7 particles with the Riesz repulsion 1/r² in a periodic 3D cell

7 identical classical particles lie in a periodic cell of volume 7, which is the primitive cell of an fcc lattice. They and their images interact by v(r) = 1/r², in a uniform neutralizing background. Enclose e₀, the least value of the energy per particle e.

Bounds, including those on the frustration, are rounded outwards (lower ones down, upper ones up). Gaps come from the printed bounds.

The edges are 2.147, 2.147, 2.147, and the wave exp(2πik·x) with indices (n₁ n₂ n₃) has k² = q/9.221, where q = 3n₁² + 3n₂² + 3n₃² − 2n₁n₂ − 2n₁n₃ − 2n₂n₃. Take Ewald's split v = s + w with s = ∫ exp(−τr²) dτ over τ > π, and let a hat denote the Fourier transform. Then e = b + ½ Σ s(r) + ½ Σ m ŵ(k). The first sum is over a particle's partners and images, averaged over particles, and the second over k ≠ 0, with m = |Σ exp(2πik·x)|²/49. The constant is b = [−ŝ(0) − w(0)]/2 = −4.71239. Both sums are nonnegative, so e₀ ≥ −4.713.

A Bravais lattice fits if its reciprocal basis has integer indices with determinant ±7. The best found are:
basis | q | first three r (partners) | ½ Σ s | ½ Σ m ŵ | e, at most
(1 −1 0) (1 0 2) (2 2 1) | 8, 11, 11 | 0.92 (2), 1.017 (2), 1.188 (4) | 0.14198 | 0.12196 | −4.4484
(0 1 −1) (1 1 2) (2 −1 0) | 8, 8, 19 | 0.751 (2), 1.265 (6), 1.337 (6) | 0.320 | 0.200 | −4.192
(1 0 1) (0 1 2) (2 3 1) | 4, 11, 20 | 0.686 (2), 0.97 (2), 1.106 (2) | 0.564 | 0.511 | −3.637
(1 0 0) (1 1 3) (0 2 −1) | 3, 19, 19 | 0.812 (6), 1.406 (6), 1.623 (6) | 0.58 | 0.86 | −3.27
The best of 304 numerical descents is lower by 0.0516. Its fractional coordinates are about (0 0 0), (0.16 0 0.4), (0.2 0.45 0.76), (0.36 0.45 0.15), (0.6 0 0.56), (0.68 0.72 0.08), (0.76 0.45 0.59). A particle's nearest partners average 4.29 at 1.02–1.04, 1.71 at 1.07, 1.71 at 1.16, 0.86 at 1.21, 1.71 at 1.32 and 1.71 at 1.34, and its verified energy gives e₀ ≤ −4.5000.

Following Delsarte and Yudin, move a function g(x) = Σ g_k cos(2πk·x)/7 from the first sum to the second. Both stay nonnegative if g lies below s summed over images and g_k ≥ −ŵ(k), and the bound rises by [g₀ − g(0)]/2. Linear programs find g, and Taylor bounds on boxes prove the inequality. Gaps are relative to the 0.212 between b and the upper bound. Unused waves have g_k = 0, so their ½ Σ m ŵ is dropped, which is listed for the best trial on the same scale. The relaxed (dual) optimum can give an unused wave an impossible m ≤ −0.002, and the first with k² < 5.5 is named.
q up to | waves | lower bound | gap | dropped | violated | seconds
3 | 8 | −4.687 | 88% | 48% | m(1 1 0) = −0.43 | 0.1
4 | 14 | −4.623 | 58% | 47% | m(2 1 1) = −0.035 | 0.2
11 | 50 | −4.5648 | 31% | 6.3% | m(3 3 0) = −0.0026 | 0.3
20 | 112 | −4.5362 | 17% | under 0.1% | m(3 3 1) = −0.038 | 0.3
32 | 180 | −4.5341 | 16% | under 0.1% | – | 0.4
44 | 330 | −4.5341 | 16% | under 0.1% | – | 0.4
So −4.5341 ≤ e₀ ≤ −4.5000.

Some waves of the best certificate, with m averaged over those related by symmetry (uncertified; 0 means zero within the solvers' tolerance):
indices | number | q | k | ŵ | ŵ + g_k | m, relaxed | m, trial
(1 1 1) | 8 | 3 | 0.570 | 0.842 | 0.867 | 0 | 8×10⁻⁵
(1 1 0) | 6 | 4 | 0.659 | 0.471 | 0.467 | 0 | 0.0001
(2 1 1) | 12 | 8 | 0.931 | 0.0660 | 0.0331 | 0 | 0.072
(2 2 1) | 24 | 11 | 1.092 | 0.0178 | 0 | 0.27 | 0.27
(2 2 2) | 8 | 12 | 1.141 | 0.0117 | 0 | 0.52 | 0.23
(2 2 0) | 6 | 16 | 1.317 | 0.00229 | 0 | 0.28 | 0.069
(3 2 2) | 24 | 19 | 1.435 | 0.000701 | 0 | 0.040 | 0.097
(3 2 1) | 24 | 20 | 1.473 | 0.000475 | 0 | 0.061 | 0.19
(3 3 2) | 24 | 24 | 1.613 | 0.000102 | 0 | 0.087 | 0.088
Over all waves, and from unrounded values, the trial's ½ Σ (ŵ + g_k) m is 45% of the gap, with 42% from (2 1 1), and its pairs' s − g is the rest.

The infinite fcc crystal has e = −4.53718. This cell provably frustrates it, by between 0.0030 and 0.038 per particle.